The transverse-field Ising model on a sawtooth chain of 6 triangles, at Γ = 1

With Pauli matrices on 13 sites, H = C − Γ Σ Xᵢ and C = Σ J ZᵢZⱼ over 18 bonds:
J = 2 on 1–3, 3–5, 5–7, 7–9, 9–11, 11–13
J = 1 on 3–4, 6–7, 7–8, 10–11
J = −1 on 1–2, 2–3, 4–5, 5–6, 8–9, 9–10, 11–12, 12–13
Bound the lowest energy E₀.

Bounds are rounded outwards (lower ones down, upper ones up), and the values g(b) are rounded down before they are summed. Errors come from the printed bounds.

C is least, −20, in 8 configurations, such as {2,3,7,11,12} down, which frustrates 1–2, 12–13. So −20 − 13×1 = −33 ≤ E₀ ≤ −20. Give each site half of its bonds' energy, of size at most ½Σ|J|. Xᵢ anticommutes with that, so E₀ ≥ −6×√(1² + 1²) − 2×√(1² + 1.5²) − 5×√(1² + 3²) ≥ −27.903. That ignores frustration. Sharing out only 0.8C, and bounding the rest by C's minimum, E₀ ≥ −0.2×20 − 6×√(1² + 0.8²) − 2×√(1² + 1.2²) − 5×√(1² + 2.4²) ≥ −27.808.

No off-diagonal element is positive, so E₀ ≥ min Hψ/ψ over configurations, for any ψ > 0 (Barta). Take ψ = r^(C/2) with r = 0.706. If flipping site i raises C by 2bᵢ, then Hψ/ψ = Σ g(bᵢ) with g(b) = −b/2 − 0.706ᵇ, which is at least −3.124 at b = 6, −2.249 at 4, −1.852 at 3, −1.499 at 2, −1.206 at 1, −1 at 0, −0.917 at −1, −1.007 at −2, −1.342 at −3, −2.026 at −4, −5.076 at −6. The worst configuration at 7 of the 19 values of C:
C | configurations | down spins of the worst | Hψ/ψ
−20 | 8 | {2,3,7,11,12} | 5g(6) + 4g(2) + 2g(1) + 2g(0) ≥ −26.028
−18 | 8 | {1,4,5,6,8,9,10} | 4g(6) + 6g(2) + g(1) + g(0) + g(−1) ≥ −24.613
−16 | 34 | {2,3,4,7,11,12} | 3g(6) + 2g(4) + 3g(2) + 2g(1) + 2g(0) + g(−2) ≥ −23.786
−8 | 510 | {2,3,7,12} | 3g(6) + 4g(2) + g(1) + 2g(0) + g(−2) + g(−3) + g(−6) ≥ −25.999
−2 | 1096 | {1,4,5,6,8,12} | 2g(6) + 3g(2) + g(1) + 3g(0) + g(−2) + g(−3) + g(−4) + g(−6) ≥ −24.402
4 | 1004 | {2,7,12} | g(6) + 4g(2) + 2g(0) + 2g(−2) + 2g(−3) + 2g(−6) ≥ −25.97
16 | 32 | {2,12} | 4g(0) + 4g(−2) + 2g(−3) + 3g(−6) ≥ −25.94
The other 12 values of C give at least −24.584, so Barta's bound is E₀ ≥ −26.028.

The eigenvector certifies −23.99956 ≤ E₀ ≤ −23.99955. It has mean X ≈ 0.45, and weight ≈ 0.64 on the 8 minima of C. Optimized Barta and Rayleigh bounds, with sizes counted after symmetry, and errors from that upper end relative to the 3.99955 that it gains below −20:
  log ψ ∝ C (1 parameter): −26.021 (51%) and −23.385 (15%)
  a weight per bond (9 parameters, 0.1 s): −24.768 (19%) and −23.607 (9.8%)
  + ZᵢZⱼ at distance 2 (20 parameters, 0.2 s): −24.338 (8.5%) and −23.858 (3.5%)
  + all ZᵢZⱼ (42 parameters, 0.2 s): −24.222 (5.6%) and −23.935 (1.6%)
  + any function of each bᵢ (51 parameters, 1 s): −24.076 (1.9%) and −23.973 (0.66%)
Minimizing ⟨H⟩ subject only to ⟨O†O⟩ ≥ 0 needs no enumeration. It gives −24.371 (9.3%; 133 moments) with O spanned by 1 and single Paulis, −24.366 (9.2%; 293 moments) with bond ZZ too and −24.0079 (0.21%; 1956 moments, 2 s) with all bond strings.

The two simple lower bounds at other fields, each retuned, with wC shared out among the sites and the rest bounded by C's minimum:
Γ | w | anticommutation ≥ | r | Barta ≥ | E₀ ≤
0.25 | 0.2 | −21.96 | 0.544 | −21.11 | −20.63
3 | 1 | −46.90 | 0.8527 | −45.61 | −42.37
10 | 1 | −132.73 | 0.9508 | −132.13 | −130.91